Density-matrix conditions for a C₁₀H₁₀ non-Kekulé diradical with one heptagon in the Pariser–Parr–Pople model

The molecule is C₁₀H₁₀, with the SMILES [CH2]C1=CC(=C)C=CC([CH2])=C1. Its 10 carbons, numbered in that order, have one π orbital each, and the 10 bonds are 1–2–3–4–5, 6–7–8–9, 2–10, 4–6 and 8–10. The Hamiltonian is H = −t Σ hᵢⱼ + U Σ nᵢ↑nᵢ↓ + Σ Vᵢⱼ(nᵢ − 1)(nⱼ − 1), where hᵢⱼ = Σσ (c†ᵢσ cⱼσ + h.c.) hops along a bond. Here t = 2.4 eV and U = 8 eV. The geometry is idealized as flat, with bonds of 1.4 Å, regular rings and radial bonds from the rings. The last sum has each pair of atoms once. At r Å apart, Vᵢⱼ is the screened form U/(2√(1 + 0.6117r²)) rounded to 0.01 eV, which at the shortest distances gives 2.70 eV at 1.40 Å, 1.90 eV at 2.37 Å and 1.81 eV at 2.52 Å.

We bound E₀, the lowest energy of this finite lattice model with 10 π electrons and any spin, by minimizing ⟨H⟩ under conditions that every two-electron density matrix obeys. The dual solutions are verified in interval arithmetic.

Bounds are rounded outwards (lower ones down, upper ones up). Gaps, gains and their percentages come from the printed numbers.

The Hückel levels are −5.305, −3.883, −3.611, −1.210, 0 (twice), 1.483, 2.773, 4.800 and 4.954 eV, so 10 free electrons leave an open shell, with two in the two orbitals at 0 eV. The best determinant found, with Sᶻ = 1, gives E₀ ≤ −16.076 eV and a Lanczos vector of spin 1 over 63,504 determinants gives E₀ ≤ −17.782 eV, a correlation energy of 1.706 eV.

Averaged over spin rotations and the symmetry (3↔10, 4↔8, 5↔9, 6↔7), the one- and two-electron density matrices have 1358 distinct entries, which fix ⟨H⟩ and are tied by ⟨Σnᵢ⟩ = 10 and ⟨c†c(Σnᵢ − 10)⟩ = 0. Condition D asks for ⟨A†A⟩ ≥ 0 for every combination A of products cc, which gives blocks of 55 singlet and 45 triplet pairs. Alone, it lets all 45 electron pairs take the ground state of two electrons with the one-body terms divided by 9, after the products of charges are expanded. That energy is at least −3.2144 eV for a singlet and −3.1757 eV for a triplet, so E₀ ≥ 78.93 + 45×(−3.2144) = −65.7180 eV. This puts 6.19 electrons in one orbital.

Q does the same for c†c†, and G for c†c less a constant, with 100 charge and 100 spin operators. T1 and T2 ask for ⟨A†A + AA†⟩ ≥ 0 with A made of ccc or of c†cc, in which three-electron terms cancel. Here their terms lie on at most two atoms or on one of the 13 connected triples. Symmetry splits the blocks further.

conditions | largest block | seconds | E₀ ≥ | gap/correlation energy
DQ | 31 | 1.7 | −22.321 | 266%
DG | 52 | 6.9 | −18.605 | 48%
DQG | 52 | 7.3 | −18.459 | 40%
DQG + T1 | 59 | 9.8 | −18.292 | 30%
DQG + T2 terms within a bond | 52 | 8.1 | −18.459 | 40%
DQG + T2 terms on any two atoms | 144 | 11 | −18.272 | 29%
DQG + T1 + T2 | 183 | 20 | −18.150 | 22%

The optima found violate the missing conditions by these lowest eigenvalues, for A with a unit vector of coefficients over distinct products of spin orbitals.

optimum | Q (singlet, triplet) | G (charge, spin) | T1 (spin ½, 3/2) | T2 (spin ½, 3/2)
D | −3.5, −3.5 | −17, −25 | −3.1, −1.5 | −12, −12
DQ | imposed | −4.0, −1.4 | −0.50, −0.50 | −4.0, −1.2
DG | −0.052, −0.012 | imposed | −0.030, −0.013 | −0.044, −0.017
DQG | imposed | imposed | −0.010, −0.011 | −0.024, −0.014
DQG + T1 | imposed | imposed | imposed | −0.024, −0.011

A most violated T2 operator at the DQG optimum has 3%, 96% and 1% of its weight on one, two and three atoms. Of the 0.309 eV that T1 and T2 gain together, T1 alone brings 54% and T2 within bonds 0%. Taking one block out of DQG lowers its unrounded bound (in eV) by 2.578 for G's charge block, 0.521 for G's spin block, 0.125 for Q's singlets, 0.117 for D's singlets, 0.006 for Q's triplets and 0.003 for D's triplets. Some of the uncertified optimal moments compare with the symmetry-averaged trial state's as follows.

moment | DQ | DQG | all five | trial state
⟨n₁⟩ | 1.000 | 1.008 | 1.006 | 1.007
⟨n₂⟩ | 1.000 | 1.000 | 1.000 | 1.001
⟨n₃⟩ | 1.000 | 0.992 | 0.995 | 0.991
⟨n₄⟩ | 1.000 | 1.000 | 1.000 | 1.001
⟨n₅⟩ | 1.000 | 1.008 | 1.006 | 1.008
⟨n₁↑n₁↓⟩ | 0.000 | 0.091 | 0.094 | 0.100
⟨n₂↑n₂↓⟩ | 0.000 | 0.165 | 0.175 | 0.181
⟨n₃↑n₃↓⟩ | 0.000 | 0.110 | 0.124 | 0.130
⟨n₄↑n₄↓⟩ | 0.000 | 0.163 | 0.173 | 0.178
⟨n₅↑n₅↓⟩ | 0.000 | 0.100 | 0.103 | 0.114
⟨h₁₂⟩ | 0.000 | 1.173 | 1.166 | 1.187
⟨h₂₃⟩ | 0.000 | 0.948 | 0.964 | 0.947
⟨h₃₄⟩ | 0.000 | 0.996 | 1.010 | 0.988
⟨h₄₅⟩ | 0.000 | 1.242 | 1.244 | 1.308
⟨h₄₆⟩ | 0.000 | 0.806 | 0.794 | 0.730
⟨S₁·S₂⟩ | 0.000 | −0.309 | −0.284 | −0.279
⟨S₂·S₃⟩ | 0.000 | −0.197 | −0.187 | −0.174
⟨S₃·S₄⟩ | 0.000 | −0.211 | −0.207 | −0.188
⟨S₄·S₅⟩ | 0.000 | −0.331 | −0.314 | −0.327
natural occupation 4 | 1.000 | 1.763 | 1.749 | 1.788
natural occupation 5 | 1.000 | 1.013 | 1.017 | 1.001
natural occupation 6 | 1.000 | 0.988 | 0.987 | 1.001
natural occupation 7 | 1.000 | 0.219 | 0.220 | 0.179

As the electron number N varies, the first three rungs give these lower bounds.

N | best determinant | trial spin | E₀ ≤ | DQ | DG | DQG | last gap/correlation energy
8 | −18.151 | 0 | −19.814 | −22.558 | −20.466 | −20.356 | 33%
9 | −18.386 | 1/2 | −19.832 | −23.605 | −20.856 | −20.710 | 61%
10 | −16.076 | 1 | −17.782 | −22.321 | −18.605 | −18.459 | 40%
11 | −10.049 | 1/2 | −11.733 | −15.505 | −13.278 | −12.603 | 52%
12 | −1.977 | 0 | −3.753 | −6.431 | −5.248 | −4.264 | 29%